A particle in a polyiamond of 44 triangles

·· ▼A ▲B ·· ▲C ·· ▲D ▼E ▲F ▼G ··
·· ▲H ▼I ▲J ▼K ▲L ▼M ▲N ▼O ▲P ··
▲Q ▼R ▲S ▼T ▲U ▼V ▲W ▼X ▲Y ▼Z ▲a
▼b ▲c ▼d ▲e ▼f ▲g ▼h ▲i ▼j ·· ··
·· ·· ▲k ▼l ▲m ▼n ▲o ▼p ▲q ▼r ··

These equilateral triangles of side 1 are joined along their common edges. Bound the lowest eigenvalue λ₁ of the continuum −∇² with hard walls. Where is the particle?

Bounds are rounded outwards (lower ones down, upper ones up), and the tabulated levels μ are rounded down. Gaps come from the printed bounds.

The area is 11√3, so Faber–Krahn gives λ₁ ≥ 0.9535. Along the three lattice directions, chord lengths ℓ are at most (6, 5, 5) in U, V and W; (5, 5, 5) in L, f, g and h; (6, 5, 4) in T. Each chord costs at least π²/ℓ², |∇ψ|² is 2/3 of the three squared derivatives' sum, and no triangle, listed or not, has a smaller Σ1/ℓ² than the first, so λ₁ ≥ (2π²/3)(1/36 + 1/25 + 1/25) ≥ 0.7091.

Crouzeix–Raviart functions are linear on each triangle and match only at edge midpoints. Their lowest level μ obeys μu = 16u − 4s, where s sums u over the other edges of an edge's two triangles. By Collatz–Wielandt, the largest s/u for any positive u on the 54 inner edges bounds μ from below:

edge | u | s | s/u ≤
AB | 6 | 21 | 3.500
BI | 21 | 6 + 25 + 46 = 77 | 3.667
CK | 32 | 56 + 63 = 119 | 3.719
DE | 14 | 36 + 14 = 50 | 3.572
DM | 36 | 14 + 64 + 56 = 134 | 3.723
EF | 14 | 14 + 11 + 26 = 51 | 3.643
FG | 11 | 14 + 26 = 40 | 3.637
FO | 26 | 14 + 11 + 46 + 25 = 96 | 3.693
HI | 25 | 21 + 25 + 46 = 92 | 3.680
HR | 25 | 25 + 22 + 45 = 92 | 3.680
IJ | 46 | 21 + 25 + 56 + 68 = 170 | 3.696
JK | 56 | 32 + 46 + 68 + 63 = 209 | 3.733
JT | 68 | 46 + 56 + 67 + 84 = 253 | 3.721
KL | 63 | 32 + 56 + 64 + 83 = 235 | 3.731
LM | 64 | 36 + 63 + 83 + 56 = 238 | 3.719
LV | 83 | 63 + 64 + 92 + 89 = 308 | 3.711
MN | 56 | 36 + 64 + 46 + 63 = 209 | 3.733
NO | 46 | 26 + 56 + 63 + 25 = 170 | 3.696
NX | 63 | 56 + 46 + 77 + 56 = 235 | 3.731
OP | 25 | 26 + 46 + 20 = 92 | 3.680
PZ | 20 | 25 + 34 + 15 = 74 | 3.700
QR | 22 | 25 + 9 + 45 = 79 | 3.591
Qb | 9 | 22 + 11 = 33 | 3.667
RS | 45 | 25 + 22 + 67 + 53 = 167 | 3.712
ST | 67 | 68 + 45 + 53 + 84 = 250 | 3.732
Sd | 53 | 45 + 67 + 32 + 54 = 198 | 3.736
TU | 84 | 68 + 67 + 92 + 87 = 314 | 3.739
UV | 92 | 83 + 84 + 87 + 89 = 343 | 3.729
Uf | 87 | 84 + 92 + 71 + 77 = 324 | 3.725
VW | 89 | 83 + 92 + 77 + 80 = 332 | 3.731
WX | 77 | 63 + 89 + 80 + 56 = 288 | 3.741
Wh | 80 | 89 + 77 + 73 + 60 = 299 | 3.738
XY | 56 | 63 + 77 + 34 + 34 = 208 | 3.715
YZ | 34 | 20 + 56 + 34 + 15 = 125 | 3.677
Yj | 34 | 56 + 34 + 35 = 125 | 3.677
Za | 15 | 20 + 34 = 54 | 3.600
bc | 11 | 9 + 32 = 41 | 3.728
cd | 32 | 53 + 11 + 54 = 118 | 3.688
de | 54 | 53 + 32 + 71 + 46 = 202 | 3.741
ef | 71 | 87 + 54 + 46 + 77 = 264 | 3.719
el | 46 | 54 + 71 + 20 + 26 = 171 | 3.718
fg | 77 | 87 + 71 + 73 + 56 = 287 | 3.728
gh | 73 | 80 + 77 + 56 + 60 = 273 | 3.740
gn | 56 | 77 + 73 + 30 + 29 = 209 | 3.733
hi | 60 | 80 + 73 + 35 + 36 = 224 | 3.734
ij | 35 | 34 + 60 + 36 = 130 | 3.715
ip | 36 | 60 + 35 + 22 + 17 = 134 | 3.723
kl | 20 | 46 + 26 = 72 | 3.600
lm | 26 | 46 + 20 + 30 = 96 | 3.693
mn | 30 | 56 + 26 + 29 = 111 | 3.700
no | 29 | 56 + 30 + 22 = 108 | 3.725
op | 22 | 36 + 29 + 17 = 82 | 3.728
pq | 17 | 36 + 22 + 5 = 63 | 3.706
qr | 5 | 17 | 3.400

So μ ≥ 16 − 4×101/27 = 28/27, from de. Liu's bound 1/λ₁ ≤ 1/μ + (0.1893h)² allows for what such functions miss on triangles of side h. With h = 1 it gives λ₁ ≥ 0.9998. From above, take a continuous piecewise linear ψ with these values on the lattice with h = 1/2, where dots lie on the wall:

     ·   ·   ·       ·       ·   ·   ·   ·   ·
       ·   0   ·   ·   ·   ·   3   3   1   ·
         ·   2   ·   3   ·   6   6   4   ·
       ·   4   7   9  10  11  11   9   5   ·
     ·   5   9  13  15  17  16  13   9   4   ·
   ·   4   9  13  17  20  19  17  12   6   2   ·
 ·   2   6  11  15  19  20  18  14   7   ·   ·   ·
   ·   2   5  10  15  17  17  14   8   ·
     ·   ·   ·   8  12  13  11   7   ·   ·   ·
           ·   2   5   7   6   5   2   0   ·
         ·   ·   ·   ·   ·   ·   ·   ·   ·

With Σψ² = 7412 and Σψψ′ = 20398 over neighbouring pairs, λ₁ ≤ 32(22236 − 20398)/(22236 + 20398) ≤ 1.380. On finer meshes, the same two methods give:

h | edges | μ | lower | upper | gap/upper | time
1/2 | 240 | 1.205 | 1.192 | 1.368 | 13% | 10 ms
1/4 | 1008 | 1.246 | 1.242 | 1.310 | 5.2% | 20 ms
1/8 | 4128 | 1.263 | 1.262 | 1.289 | 2.1% | 60 ms
1/16 | 16704 | 1.2703 | 1.270 | 1.282 | 0.94% | 1.0 s (also bounding λ₂ to λ₅)

Given λ₂ ≥ 2.65 from the last mesh, Lehmann–Goerisch with 3529 quartic functions narrows this to 1.275510 ≤ λ₁ ≤ 1.275560.

From the largest down, the probabilities in the best trial state, and in brackets those of the Crouzeix–Raviart eigenvector at h = 1 (both uncertified), are U 9.2% (8.7%), V 9.2% (8.8%), W 8.6% (7.7%), f 7.7% (7.0%), h 6.9% (5.9%), g 6.4% (5.5%), T 5.9% (6.1%), X 5.2% (4.8%), L 4.7% (5.6%), e 3.5% (3.8%), N 3.4% (3.3%), S 3.4% (3.4%) and the other 32 together 25.9% (29.4%).